A donor and its image at an impenetrable interface

Let r₁ and r₂ be the distances from z = −1 and z = 1 on the axis. An electron is kept to z > 0, with ψ = 0 on the boundary and H = −½∇² + 0.25/r₁ − 1/r₂ (its own image is neglected), in effective atomic units. Enclose E, the lowest level with L_z = 1, in the 3D continuum.

Bounds are rounded outwards (lower ones down, upper ones up), as are the least and greatest ratios before they are added. Gaps come from the printed numbers.

Removing the wall and the repulsion gives E ≥ −1/8.

With ξ, η = (r₁ ± r₂)/2 and ψ = (x + iy) f(ξ)g(η), 2r₁r₂(H − ε)ψ/ψ = α(ξ) + β(η), where
  αf = (1 − ξ²)f″ − 4ξf′ − (2εξ² + 1.5ξ)f,
  βg = (η² − 1)g″ + 4ηg′ + (2εη² − 2.5η)g.
For positive f and g that vanish at the wall, min α + min β ≥ 0 proves E ≥ ε, and max α + max β ≤ 0 proves E ≤ ε, since (H − ε)ψ/ψ then has one sign (Barta). Write ε = −p²/2. Put t = (ξ − 1)/(ξ + 1) in f and η = 1 − t in g, with derivatives in t from now on. The form f = e^(−pξ)(ξ + 1)^σ u(t), with σ = 0.75/p − 2, keeps α bounded. When a quotient's numerator and denominator are expanded in t^j(1 − t)^(n − j), it is a weighted mean of the ratios of their coefficients.

At p = 0.284:
  5041αu = −(5041t − 10082t² + 5041t³)u″ − (10082 − 9347.576t − 6461t²)u′ − (7889.337104 + 5300.75t)u,
  u = 3 + t,
  α = (−33750.011312 − 14444.011104t + 1160.25t²)/[5041(3 + t)],
  with ratios −33750.011312/15123 ≈ −2.2317, −81944.033728/35287 ≈ −2.3222, −47033.772416/20164 ≈ −2.3326.
  βg = −(2t − t²)g″ − (4 − 4t)g′ − (2.580656 − 2.661312t + 0.080656t²)g, and a finite β needs g″(1) = 0,
  g = (1 − t)(43 − 10t + 2t² + 4t³ − 4t⁴ + 2t⁵) = 43 − 53t + 12t² + 2t³ − 8t⁴ + 6t⁵ − 2t⁶,
  β = (101.031792 − 3.757024t − 107.24264t² + 279.80656t³ − 279.19344t⁴ + 91.870816t⁵ + 5.645248t⁶ − 0.161312t⁷)/(43 − 10t + 2t² + 4t³ − 4t⁴ + 2t⁵),
  with ratios 101.031792/43 ≈ 2.3496, 703.46552/291 ≈ 2.4174, 1991.882848/845 ≈ 2.3573, 3223.35072/1369 ≈ 2.3545, 3228.57864/1337 ≈ 2.4148, 1926.015728/787 ≈ 2.4473, 619.5/259 ≈ 2.3919, 88/37 ≈ 2.3784.
Since −2.333 + 2.349 > 0, E ≥ −0.040328.

At p = 0.281:
  78961αu = −(78961t − 157922t² + 78961t³)u″ − (157922 − 141018.164t − 105656t²)u′ − (129110.496479 + 88172t)u,
  u = 5 + 2t,
  α = (−961396.482395 − 417044.664958t + 34968t²)/[78961(5 + 2t)],
  with ratios −961396.482395/394805 ≈ −2.435, −2339837.629748/947532 ≈ −2.469, −1343473.147353/552727 ≈ −2.431.
  βg = −(2t − t²)g″ − (4 − 4t)g′ − (2.578961 − 2.657922t + 0.078961t²)g,
  g = (1 − t)(70 − 17t + 5t² + 3t³ − 3t⁴ + 2t⁵) = 70 − 87t + 22t² − 2t³ − 6t⁴ + 5t⁵ − 2t⁶,
  β = (167.47273 − 34.103123t − 59.606749t² + 214.895064t³ − 244.684156t⁴ + 94.631429t⁵ + 5.552727t⁶ − 0.157922t⁷)/(70 − 17t + 5t² + 3t³ − 3t⁴ + 2t⁵),
  with ratios 167.47273/70 ≈ 2.392, 1138.205987/473 ≈ 2.406, 3252.701843/1373 ≈ 2.369, 5266.860024/2223 ≈ 2.369, 5198.3117/2169 ≈ 2.397, 3059.26234/1276 ≈ 2.398, 990/420 ≈ 2.357, 144/60 ≈ 2.400.
Since −2.43 + 2.41 < 0, E ≤ −0.039480.

Polynomials fitted to flatten α and β do better, and are checked exactly. Numerical solutions guide the fits and each ε. The ranges are taken at ε ≈ E, and gaps are relative to the free level's binding 1/8 for charge 1.
degree | range of α | range of β | lower | upper | relative gap | seconds
2 | 4.0e-4 | 2.6 | −0.049 | −0.029 | 0.16 | 0.1
3 | 2.1e-5 | 0.55 | −0.0409 | −0.0369 | 0.032 | 0.1
4 | 2.1e-6 | 0.18 | −0.0406 | −0.0392 | 0.011 | 0.1
6 | 6.0e-8 | 0.0087 | −0.039911 | −0.039848 | 5.0e-4 | 0.1
8 | 3.0e-9 | 3.9e-4 | −0.0398818 | −0.0398789 | 2.3e-5 | 0.1
11 | 6.6e-11 | 3.2e-6 | −0.039880361 | −0.039880337 | 1.9e-7 | 0.1
α and β approach the separation constants −2.385 and 2.385 (uncertified).

Varying the nucleus's z:
nucleus's z | lower | upper
0.7 | −0.03677 | −0.03676
0.9 | −0.03878 | −0.03877
1 | −0.03989 | −0.03988
1.4 | −0.04499 | −0.04498